An electron and a repulsive charge in a 60° sector with a Neumann wall: Temple and Lehmann bounds

In effective atomic units, H = −½∇² + 1/r acts in the 2D continuum region r < 2, 0 < φ < π/3, with ∂ψ/∂r = 0 at r = 2 and ψ = 0 on the flat part of the boundary. Enclose E, the lowest level with the angular factor sin 3φ. Levels are counted within that sector.

Bounds, including intermediate ones, are rounded outwards (lower ones down, upper ones up). Gaps and percentages come from the printed numbers.

If E < ρ ≤ E₂, the second level, then (H − E)(H − ρ) ≥ 0. That gives Temple's E ≥ ⟨H⟩ − variance/(ρ − ⟨H⟩) whenever ⟨H⟩ < ρ. Since 1/r ≥ 0.5, and the second level without it is at least 8.03, E₂ ≥ 8.530. Rounding down, take ρ = 8.5.

The angular factor is an eigenfunction of the angular Laplacian with eigenvalue −9. Put r = 2x and write the radial function as r³ f(x). On 0 < x < 1,
  Hf = [−x f″ − 7f′ + 4f]/(8x).
The measure is x⁷ dx, and f needs f′(1) = −3f(1). The first three basis functions are
  f₁ = 4 − 3x,  Hf₁ = (37/8)/x − 3/2
  f₂ = 5x − 4x²,  Hf₂ = −(35/8)/x + 21/2 − 2x
  f₃ = 6x² − 5x³,  Hf₃ = −12 + (159/8)x − (5/2)x²
i, j | ⟨fᵢ, fⱼ⟩ | ⟨fᵢ, Hfⱼ⟩ | ⟨Hfᵢ, Hfⱼ⟩
1, 1 | 7/30 | 295/448 | 5011/2688
1, 2 | 211/990 | 1733/2880 | 219/128
2, 2 | 13/66 | 18079/31680 | 1131/640
1, 3 | 43/220 | 1459/2640 | 51269/32256
2, 3 | 313/1716 | 1427/2640 | 457421/253440
3, 3 | 31/182 | 12029/22880 | 41993/21120

Alone, f₁ has ⟨H⟩ = 4425/1568 ≈ 2.822066 and variance 0.02542. Subtracting 0.02542/5.678 ≈ 0.004477 gives E ≥ 2.81758.
The 2×2 secular equation 29344ε² − 349129ε + 751564 = 0 has roots 2.8221 and 9.0758 (rounded up), so E ≤ 2.8221. Lehmann's vector, which maximizes the Temple bound, is near
  f = 3f₁ − f₂ = 12 − 14x + 4x²,
  Hf = (73/4)/x − 15 + 2x,
with ⟨H⟩ = 160033/56448 ≈ 2.83505 and variance 0.09410. Subtracting 0.09410/5.665 ≈ 0.01661 gives E ≥ 2.8184.
The 3×3 secular equation ε³ − 29.92921ε² + 239.1934ε − 458.9965 ≈ 0 has roots 2.8206, 8.9731 and 18.136 (rounded up), so E ≤ 2.8206. Lehmann's vector is near
  f = 7f₁ + 10f₂ − 6f₃ = 28 + 29x − 76x² + 30x³,
  Hf = −(91/8)/x + 333/2 − (557/4)x + 15x²,
with ⟨H⟩ ≈ 2.8205834 and variance 7.498e-5. Subtracting 7.498e-5/5.679 ≈ 0.0000132 gives E ≥ 2.8205702.

More polynomials close the gap, which is given relative to Δ = E₂ − E ≈ 6.09:
functions | Ritz upper | Temple with Ritz's vector | Lehmann lower | gap/Δ | seconds
1 | 2.8221 | 2.8175 | 2.8175 | 7.6e-4 | 0.001
2 | 2.8221 | 2.8177 | 2.8187 | 5.6e-4 | 0.002
3 | 2.8205774 | 2.8205699 | 2.8205709 | 1.1e-6 | 0.002
4 | 2.8205774 | 2.8205699 | 2.8205713 | 1.0e-6 | 0.003
6 | 2.8205765448 | 2.8205765408 | 2.8205765417 | 5.1e-10 | 0.005

The lower bound that each floor gives, with three functions (the last is min Hψ/ψ for a polynomial with one node):
floor | ρ | Lehmann
potential's minimum | 8.53 | 2.82057099
local energy | 8.9 | 2.82057141
At ρ = 8.5, raising the lower bound from 2.8205709 to 2.8205765417 closes 87% of the 3-function gap.

Local-energy bounds on the same level as the outer wall moves:
outer wall's r | lower | upper
1.4 | 5.3811 | 5.3812
1.8 | 3.4066 | 3.4067
2 | 2.8205 | 2.8206
2.6 | 1.7775 | 1.7776